Stability against breakup of charges (−3, −2, +3, +2) of masses (3, 2, 1.5, 1) in a plane

Four point charges move in a continuous plane, with H = Σ pᵢ²/2mᵢ + Σᵢ<ⱼ qᵢqⱼ/rᵢⱼ and ħ = 1. Particles 1 to 4 have charges −3, −2, +3, +2 and masses 3, 2, 1.5, 1. E is the bottom of the spectrum, at zero total momentum. Labels such as 13 name groups of particles. Is there a bound state, and by how much?

All bounds are rounded outwards (lower ones down, upper ones up), with T and the required −V rounded up. Percentages come from the printed numbers and, except the first trial function's, are rounded down.

By the HVZ theorem the continuum starts at the lowest breakup into two fragments. A trial energy proves binding only against lower bounds on those. A fragment with no attraction counts as 0, and a pair with attraction −g/r and ν = 1/mᵢ + 1/mⱼ has −2g²/ν. Triples are bounded below by a verified local energy (Barta) or by their pairs. Upper bounds come from Gaussians or from their own breakups. Rounded outwards:
13: g = 9, ν = 1, energy −162
14: g = 6, ν = 4/3, energy −54
23: g = 6, ν = 7/6, energy [−61.715, −61.714]
24: g = 4, ν = 1.5, energy [−21.334, −21.333]
123: [−163.071, −162.225], at least 0.13% below its pair 13
124: [−54.093, −54.000], not shown to be below its pair 14
134: [−162.352, −162.000], not shown to be below its pair 13
234: [−61.820, −61.714], not shown to be below its pair 23

The breakups are:
fragments | their charges | energy
13 + 24 | 0, 0 | [−183.334, −183.333]
123 + 4 | −2, +2 | [−163.071, −162.225]
134 + 2 | +2, −2 | [−162.352, −162.000]
14 + 23 | −1, +1 | [−115.715, −115.714]
234 + 1 | +3, −3 | [−61.820, −61.714]
124 + 3 | −3, +3 | [−54.093, −54.000]
12 + 34 | −5, +5 | 0
The lowest is 13 + 24.

A first trial function is exp(−Σ aᵢⱼrᵢⱼ²), with a₁₃ = 130, a₁₄ = 0.21, a₂₃ = 0.28, a₂₄ = 11 and the rest zero. Its kinetic energy is Σaν ≈ (130 × 1 + 0.21 × 4/3 + 0.28 × 7/6 + 11 × 1.5) ≈ 147.1. Each ⟨1/r⟩ is √(2π/Ω), where Ω is the pair's resistance in a network of conductances aᵢⱼ: Ω₁₂ = 2.060, Ω₁₃ = 0.007685, Ω₁₄ = 2.073, Ω₂₃ = 2.059, Ω₂₄ = 0.08993, Ω₃₄ = 2.072. The potential energy is 6 × 1.746 − 9 × 28.59 − 6 × 1.741 − 6 × 1.747 − 4 × 8.359 + 6 × 1.741 ≈ −290.8. The total, about −143.7, is 22% short of −183.334.

Sums of such Gaussians, with every aᵢⱼ locally optimized as a random search adds terms, under a growing cap on their widths, give in ball arithmetic the upper bounds U. Margins are relative, and rounded down.
Gaussians | U | margin below −183.334 | seconds
1 | −143.9 | −21.6% | 0.04
3 | −176.5 | −3.73% | 0.1
8 | −182.4 | −0.510% | 0.4
20 | −183.944 | 0.332% | 0.9
60 | −185.606 | 1.23% | 2.0
200 | −185.764 | 1.32% | 6.9

U first passes −183.334 with 20 Gaussians. The system is bound, by at least 2.43. A separate splitting of H into triples gives E ≥ −200.99, so the binding energy is at most 17.7.

In the last trial state (⟨1/r⟩ is rounded so as to raise the energy, and ⟨r⟩ is uncertified):
pairs | qᵢqⱼ | ⟨1/r⟩ | ⟨r⟩ | ⟨r⟩ of the pair alone
12 | +6 | 6.9100 | 0.256 | –
13 | −9 | 34.520 | 0.0593 | 0.0556
14 | −6 | 7.7797 | 0.271 | 0.111
23 | −6 | 8.6199 | 0.252 | 0.0972
24 | −4 | 10.648 | 0.183 | 0.188
34 | +6 | 6.4485 | 0.278 | –
Its potential energy is thus V ≤ −371.51, and its kinetic energy is found to be T ≤ 157.66/m₁ + 21.948/m₂ + 156.31/m₃ + 18.034/m₄. For other masses the same state, best dilated, gives E ≤ −V²/(4T). That proves binding if it's below each breakup whose fragments don't have opposite charges, since a 1/r tail binds any that do. For example:
change | T | E ≤ | those breakups ≥ | verdict
m₁ × 0.8 | 198.91 | −173.47 | −170.88 (13 + 24) | bound
m₁ × 1.25 | 175.26 | −196.87 | −194.91 (13 + 24) | bound
m₂ × 0.8 | 188.52 | −183.03 | −181.70 (13 + 24) | bound
m₂ × 1.25 | 183.58 | −187.95 | −184.86 (13 + 24) | bound
m₃ × 0.8 | 211.82 | −162.89 | −160.20 (13 + 24) | bound
m₃ × 1.25 | 164.93 | −209.20 | −208.26 (13 + 24) | bound
m₄ × 0.8 | 190.28 | −181.33 | −180.29 (13 + 24) | bound
m₄ × 1.25 | 182.17 | −189.41 | −186.62 (13 + 24) | bound
At the original masses it's enough that −V ≥ 369.10 > √(4 × 185.77 × 183.334). The repulsions add up to at most 80.16 and can only raise thresholds, so they could all be 3.0% stronger.